The 4dσ level of SiF²²⁺ at R = 0.3 bohr

An electron in ℝ³ has H = −½Δ − 14/r_A − 9/r_B in atomic units, with A and B fixed 0.3 apart. In ξ = (r_A+r_B)/0.3 and η = (r_B−r_A)/0.3, 4dσ has axial angular momentum m = 0, one node in ξ and 2 nodes in η. We enclose the 4dσ eigenvalue E.

Bounds are rounded outwards (lower ones down, upper ones up). Gaps and percentages come from the printed numbers, unless stated otherwise.

At R = 0 the level is the 4d state of charge 23, at −529/32. 2sσ, 3pσ and 4dσ never cross, so at large R they end at −49/2 (n = 2 on A), −98/9 (n = 3 on A) and −81/8 (n = 2 on B), 4dσ with parabolic numbers n₁ = 1, n₂ = 0. The united-atom series −529/32 − (1587/80)R² estimates −18.32, without proof.

With E = −(200/9)p², 2r_Ar_B(H−E) splits into
X = −∂(ξ²−1)∂ + p²(ξ²−1) − 6.9ξ on ξ > 1 and Y = −∂(1−η²)∂ + p²(1−η²) − 1.5η on |η| < 1.
Let α be X's second eigenvalue, and β Y's third. Both grow with p, and they cancel at the p of 4dσ. So any p and λ with α ≥ λ ≥ −β prove E ≥ −(200/9)p², and the reverse inequalities prove the reverse.

For a lower bound take p = 0.925 and λ = −6.45, and put ν = 6.9/2p = 138/37 and x = 1.85(ξ−1). Expand in Laguerre functions, f = e^(−x/2) Σ cₖLₖ(x). X is the diagonal 3.7(k+1/2) − ν(ν−1) − 6.9, plus D†D with D = x d/dx + x/2 − 101/37. D†D is a sum of squares that link neighbouring k. Dropping the squares that reach k ≥ 4 can only lower X + 6.45. It leaves a diagonal tail ≥ 6.01 and this form, exact in the proof and rounded here:
−8.781c₀² − 5.081c₁² − 1.381c₂² + 2.319c₃² + (2.730c₀ + c₁)² + (1.730c₁ + 2c₂)² + (0.7297c₂ + 3c₃)².
Gaussian elimination, here and below on the exact form, gives the pivots −1.33 (c₀), 4.51 (c₁), 0.500 (c₂), 1.74 (c₃). Each negative one counts an eigenvalue under λ, and with one negative pivot, α ≥ −6.45.

On series Σ (2l+1)uₗPₗ(η) of Legendre polynomials, Y − 6.45 has the form Σ [(2l+1)(l²+l−7.95)uₗ² + 1.5(l+1)(uₗ−uₗ₊₁)² + 0.855625(l+1)(l+2)(uₗ−uₗ₊₂)²/(2l+3)]. Dropping the squares that reach l ≥ 6 leaves a tail ≥ 34.05 and this symmetric 6×6 band matrix:
l | diagonal | to l+1 | to l+2 | pivot
0 | −5.880 | −1.5 | −0.5704 | −5.88
1 | −12.32 | −3 | −1.027 | −11.9
2 | −0.2128 | −4.5 | −1.467 | 0.525
3 | 41.78 | −6 | −1.901 | 7.38
4 | 123.4 | −7.5 | – | 76.0
5 | 252.0 | – | – | 250
With 2 negative pivots, β ≥ 6.45 and E ≥ −(200/9)(0.925)² ≥ −19.02.

For an upper bound keep every square, but set the coefficients with k ≥ 4 or l ≥ 6 to zero, which can only raise α and β. At p = 0.92, λ = −6.5 and ν = 15/4, X + 6.5 gives
−8.873c₀² − 5.193c₁² − 1.513c₂² + 2.168c₃² + (2.75c₀ + c₁)² + (1.75c₁ + 2c₂)² + (0.75c₂ + 3c₃)² + (−0.25c₃)²,
with pivots −1.31 (c₀), 4.64 (c₁), 0.412 (c₂), −1.07 (c₃), so α < −6.5. Y − 6.5 gives Σ [(2l+1)(l²+l−8)uₗ² + 1.5(l+1)(uₗ−uₗ₊₁)² + 0.8464(l+1)(l+2)(uₗ−uₗ₊₂)²/(2l+3)]:
l | diagonal | to l+1 | to l+2 | pivot
0 | −5.936 | −1.5 | −0.5643 | −5.94
1 | −12.48 | −3 | −1.016 | −12.1
2 | −0.4848 | −4.5 | −1.451 | 0.243
3 | 41.40 | −6 | −1.881 | −33.1
4 | 125.3 | −7.5 | – | 146
5 | 263.1 | – | – | 263
With 3 negative pivots, β < 6.5 and E < −18.80.

Keeping N Laguerre and L Legendre terms, and tuning p, gives these bounds on E. The spreads are the distances between the two bounds on α, and on β, at the true p.
N | L | α spread | β spread | lower | upper | gap/(−E) | time
0 | 0 | – | – | −33.9 | none | – | 5 ms
3 | 4 | 0.1 | 0.3 | −19.8 | −18.6 | 6.3% | 6 ms
4 | 6 | 0.0006 | 0.0001 | −18.9410 | −18.9390 | 0.011% | 10 ms
5 | 8 | 3×10⁻⁵ | 7×10⁻⁹ | −18.940237 | −18.940157 | 0.00042% | 10 ms
6 | 8 | 3×10⁻⁶ | 7×10⁻⁹ | −18.9402132 | −18.9402056 | 4.0×10⁻⁵% | 20 ms
8 | 8 | 7×10⁻⁸ | 7×10⁻⁹ | −18.94021063 | −18.94021043 | 1.1×10⁻⁶% | 10 ms
The first row, with no squares, solves 6p + 3.45/p − 11.9025/p² = 2.4. With long cuts but one whole group of squares omitted, the bound is −27.8 without D†D (47% too low), −23.4 without 1.5(1−η) (24% too low) and −20.1 without p²(1−η²) (6.1% too low). The estimate −18.32 was 3.3% too high.

Uncertified, the eigenfunctions of X and Y for 4dσ have ⟨ξ⟩ = 2.488, ⟨ξ²⟩ = 9.524, ⟨η⟩ = −0.063 and ⟨η²⟩ = 0.517. So ⟨1/r_A⟩ = (20/3)(2.488 − 0.063)/(9.524 − 0.517) = 1.79, ⟨1/r_B⟩ = (20/3)(2.488 + 0.063)/(9.524 − 0.517) = 1.89. Their unrounded values give ⟨−½Δ⟩ = 23.2 and, by the virial theorem, dE/dR = −14.

Changing the number of η nodes from 2, cuts that reach a gap of 0.01% before rounding give:
level | ξ, η nodes | p | N | L | E
2sσ | 1, 0 | 1.4 | 4 | 5 | [−42.493, −42.489]
3pσ | 1, 1 | 1.2 | 3 | 6 | [−31.791, −31.787]
4dσ | 1, 2 | 0.92 | 5 | 6 | [−18.941, −18.940]
5fσ | 1, 3 | 0.70 | 5 | 6 | [−10.928, −10.926]
6gσ | 1, 4 | 0.58 | 7 | 7 | [−7.4305, −7.4302]